Temple's bound by hand for the lowest S level of charges −3, −1, +6 with masses 5, 1, 45

Particles 1, 2 and 3 have charges −3, −1, +6 and masses 5, 1, 45, and move in continuous space. With ħ = 1,
H = p₁²/10 + p₂²/2 + p₃²/90 − 18/r₁ − 6/r₂ + 3/r₁₂,
where r₁ and r₂ are measured from particle 3 and p₃ = −p₁ − p₂.
The S sector has L = 0 and even parity. Its continuum starts at E∞ = −729, the 1s energy of the pair (1, 3), whose reduced mass is 4.5. Enclose its lowest level E₁ with a single exponential, relative to the binding energy B = E∞ − E₁.

Bounds are rounded outwards (lower ones down, upper ones up). Gaps and the final percentages come from the printed numbers.

Removing the recoil. Particle 3's kinetic energy and a share of particle 1's attraction form a hydrogenic problem, so p₃²/90 − 1.8/r₁ ≥ −45 × 1.8²/2. That leaves an atom with a fixed centre:
H ≥ H′ = p₁²/10 + p₂²/2 − 16.2/r₁ − 6/r₂ + 3/r₁₂ − 72.9

The next level. Removing the positive term 3/r₁₂ lowers the first levels to −747 (1s1s), −733.5 (1s2s), −731 (1s3s) and −730.125 (1s4s). On 1s1s, 1s2s and 1s3s, r₁₂ has the matrix D ≈ [0.25091, −0.092928, −0.040497; −0.092928, 1.0002, −0.30845; −0.040497, −0.30845, 2.2501], and by Cauchy–Schwarz 1/r₁₂ is at least the operator that is D⁻¹ on them and 0 elsewhere (Bazley's projection). Adding 3D⁻¹ to their energies gives [−734.503, 1.285, 0.401; 1.285, −730.236, 0.471; 0.401, 0.471, −729.595], with eigenvalues −734.873, −730.310 and −729.151. 1s4s and the higher states stay put, so, rounding down, E₂ ≥ −730.31. With no level in between, (H − E₁)(H + 730.31) ≥ 0, which is Temple's E₁ ≥ ⟨H⟩ − σ²/(−730.31 − ⟨H⟩) for a state with ⟨H⟩ < −730.31 and variance σ².

An uncorrelated function. Take φ = exp(−81r₁ − r₂), with θᵢ the angle at particle i:
Hφ/φ = −32828/45 − 224/(45r₂) + 3/r₁₂ − 1.8 cos θ₃.
Here ⟨1/r₂⟩ = 1, ⟨1/r₁₂⟩ ≈ 0.9997 and ⟨cos θ₃⟩ = 0, so ⟨H⟩ ≈ −729.51111 − 4.97778 + 2.99910 = −731.48979, which rounds up to −731.4897. Also ⟨1/r₁₂²⟩ ≈ 1.996, ⟨1/r₂²⟩ = 2, ⟨1/(r₂r₁₂)⟩ = 13203/6724, ⟨cos² θ₃⟩ = 1/3 and ⟨cos θ₃/r₁₂⟩ = 6561/551368. The covariances of 1/r₂, 1/r₁₂ and cos θ₃ are
[1.00, 0.964, 0; 0.964, 0.997, 0.0119; 0, 0.0119, 0.333].
Weighted by the coefficients in Hφ/φ, the diagonal gives 24.78 + 8.97 + 1.08 and the cross terms −28.92, so σ² ≈ 5.91. Subtracting 5.91/1.1797 gives −736.50 ≤ E₁ ≤ −731.4897.

A correlated function. Take φ = exp(−81r₁ − 0.8r₂ − 0.1r₁₂):
Hφ/φ ≈ −729.3331 − 5.1822/r₂ + 3.12/r₁₂ − 1.62 cos θ₁ − 0.08 cos θ₂ − 1.44 cos θ₃.
Here ⟨1/r₂⟩ ≈ 0.89998, ⟨1/r₁₂⟩ ≈ 0.89981, ⟨cos θ₁⟩ ≈ 0.0098742, ⟨cos θ₂⟩ ≈ 0.99976 and ⟨cos θ₃⟩ ≈ 0.0012343, so ⟨H⟩ ≈ −729.3331 − 4.6639 + 2.8074 − 0.0160 − 0.0800 − 0.0018 = −731.2874, which rounds up to −731.287. The covariances of 1/r₂, 1/r₁₂, cos θ₁, cos θ₂ and cos θ₃ are
[0.80971, 0.78359, 0.0096739, −0.0012398, −1.5306e-6; 0.78359, 0.80768, −1.2203e-5, −0.0012356, 0.0096739; 0.0096739, −1.2203e-5, 0.33332, −1.5254e-5, −0.33320; −0.0012398, −0.0012356, −1.5254e-5, 1.0202e-5, −1.5306e-5; −1.5306e-6, 0.0096739, −0.33320, −1.5306e-5, 0.33334].
Weighted by the coefficients in Hφ/φ, the diagonal gives 21.745 + 7.862 + 0.875 + 0.00000007 + 0.691 and the cross terms −26.818, so σ² ≈ 4.355. Subtracting 4.355/0.977 gives −735.75 ≤ E₁ ≤ −731.287.

For scale, a separate calculation with 111 Hylleraas terms gives −733.4347 ≤ E₁ ≤ −733.4333, whose upper end gives B ≈ 4.43. These are several choices of exp(−αr₁ − βr₂ + γr₁₂), some tuned on a coarse grid:
choice | α, β, γ | E₁ ≤ | σ² | E₁ ≥ | gap/B
hydrogenic | 81, 5.8695…, 0 | −729.15 | 306 | none, as ⟨H⟩ > −730.31 | –
tuned for ⟨H⟩ at γ = 0 | 81, 3, 0 | −733.42 | 21.04 | −740.19 | 1.5
tuned for Temple at γ = 0 | 81, 1, 0 | −731.4897 | 5.91 | −736.50 | 1.1
tuned for ⟨H⟩ | 81, 2.8, −0.15 | −733.428 | 16.4 | −738.69 | 1.2
tuned for Temple | 81, 0.8, −0.1 | −731.287 | 4.355 | −735.75 | 1.0
exact cusps | 81, 5.8695…, 2.5 | −732.48 | 864 | −1131 | 90

One more term, ψ = (1 + t f) exp(−81r₁ − 0.8r₂ − 0.1r₁₂), with t chosen for the lower bound:
f | t | E₁ ≤ | σ² | E₁ ≥ | gap/B
r₂² | −0.021 | −731.43 | 4.77 | −735.69 | 0.96
The table leaves out f = r₁₂, r₁₂², r₁r₂ cos θ₃, (r₁ − r₂)², r₁r₂, r₁, r₂ and (r₁₂ − r₂), each of which removes under 3% of the lower bound's error. For f = r₂², in Lehmann's form, E₁ ≥ −730.31 + ‖(H + 730.31)ψ‖²/⟨ψ|H + 730.31|ψ⟩ ≈ −730.31 − (5.310 + 6.957t + 35.92t²)/(0.9773 + 0.2952t − 16.92t²), which at t = −0.021 is at least −735.69.

Measured from −733.4333, that function's upper bound is 45% of B higher and its lower bound 51% lower, against 310% without repulsion. Bazley's small matrix itself gives E₁ ≥ −734.88, which is 33% lower, and so beats every Temple bound from these one- and two-term functions.